Casimir inequalities for a spin-(½, ½, 5/2) Heisenberg strip with three sites, one hexagon and one octagon per cell

Each cell n ∈ ℤ has spins aₙ, bₙ and cₙ of lengths ½, ½ and 5/2 (ħ = 1), and

H = Σₙ [2 (aₙ·bₙ + bₙ·aₙ₊₁) + 3 (aₙ·cₙ + cₙ·aₙ₊₂)].

Bound the ground-state energy per cell, e, in exact rationals by adding angular momenta.

Bounds and percentage ranges are rounded outwards (lower ends down, upper ends up), but a fraction's decimal after ≈ is rounded to the nearest. The gap and percentages come from the printed bounds.

Averaged over n, let x = ⟨aₙ·bₙ + bₙ·aₙ₊₁⟩/2 and y = ⟨aₙ·cₙ + cₙ·aₙ₊₂⟩/2, so that e = 4x + 6y. A block here is two groups of spins, with one coupling inside each and one between them. The pairs in a group of total length A add up to [A(A + 1) − Σs(s + 1)]/2, and groups of lengths A ≥ B have a scalar product in [−B(A + 1), AB]. A block's lowest level, averaged over its images under the lattice's symmetries, is a linear inequality on the means, and a linear program combines these.

Single bonds give x ≥ −3/4 and y ≥ −7/4, so e ≥ −3 − 21/2 = −27/2 = −13.5.

Blocks of three spins:
- a₁·(b₁ + c₁) ≥ −½×(3 + 1), so x + y ≥ −2 (the last optimum had −5/2).
- a₃·(c₁ + c₃) ≥ −½×(5 + 1), so y ≥ −3/2 (was −7/4).
Then e = 4(x + y) + 2y ≥ −8 − 3 = −11. An optimal point is x = −1/2, y = −3/2.

Blocks of four spins:
- a₂·(b₁ + b₂ + c₂) ≥ −½×(7/2 + 1), so 2x + y ≥ −9/4 (was −5/2).
- a₃·(c₁ + b₂ + c₃) ≥ −½×(11/2 + 1), so x + 2y ≥ −13/4 (was −7/2).
Then e = (2/3)(2x + y) + (8/3)(x + 2y) ≥ −3/2 − 26/3 = −61/6 ≈ −10.1667. An optimal point is x = −5/12, y = −17/12.

Blocks of five spins:
- a₃·(c₁ + b₂ + b₃ + c₃) ≥ −½×(6 + 1), so x + y ≥ −7/4 (was −11/6).
Then e = 2(x + y) + 2(x + 2y) ≥ −7/2 − 13/2 = −10. An optimal point is x = −1/4, y = −3/2. Such blocks of six gain nothing in x and y alone.

All two-group blocks of up to six among nine consecutive spins (ordered a₁, b₁, c₁, a₂, …), with 16 unknowns, stay at −10.

From above, take products of blocks in which two groups at full length are coupled to their least total spin. The projection theorem gives the moments, and a bond between blocks has their product. Periods of 1, 2 and 3 cells were searched.
- Single spins, repeated every cell: point a₁ up and b₁, c₁ down. Then x = −1/4 and y = −5/4, so e ≤ −17/2 = −8.5.
- Pairs: nothing lower was found.
- Up to five spins, repeated every three cells: couple c₁ + c₃ + c₅ (spin 15/2) with a₃ + a₅ (spin 1) to total spin 13/2, pointing down, so that, for example, ⟨c₁·a₃⟩ = −17/12, ⟨cᶻ₁⟩ = −221/90 and ⟨aᶻ₃⟩ = 13/30; point a₁ up and b₁, b₂, b₃ down. Then x = (−2×1/4 − 4×13/60)/6 = −41/180 and y = (−2×221/180 − 4×17/12)/6 = −731/540, so e ≤ −271/30 ≈ −9.0333.

Numerically, locally translation-invariant density matrices on 8 spins certify e ≥ −9.933 (3 s for the best cluster tried), and a matrix-product state of bond dimension 32 certifies e ≤ −9.880 (3 s). The gap between the rational bounds −10 and −271/30 is 0.967, about 9.8% of |e| ≈ 9.880. By the numerical bounds, the rational lower bound's own error is 6 to 13% of that gap.

The matrix-product state has x = −0.2636 and y = −1.4709 (uncertified). Its excess over −10, which includes its own error, is the sum of each inequality's slack times its multiplier:

inequality | slack | multiplier | product
x + y ≥ −7/4 | 0.0155 | 2 | 0.0310
x + 2y ≥ −13/4 | 0.0446 | 2 | 0.0892

These products, from the rounded means, add up to 0.1202.

With coupling J on the y bonds, e = 4x + 2Jy. Other blocks then matter too:
- b₁·(a₁ + a₂) ≥ −½×(1 + 1), so x ≥ −1/2.

J | optimal x, y | e ≥
0 to 2 | −1/2, −5/4 | −2 − (5/2)J
2 to 8 | −1/4, −3/2 | −1 − 3J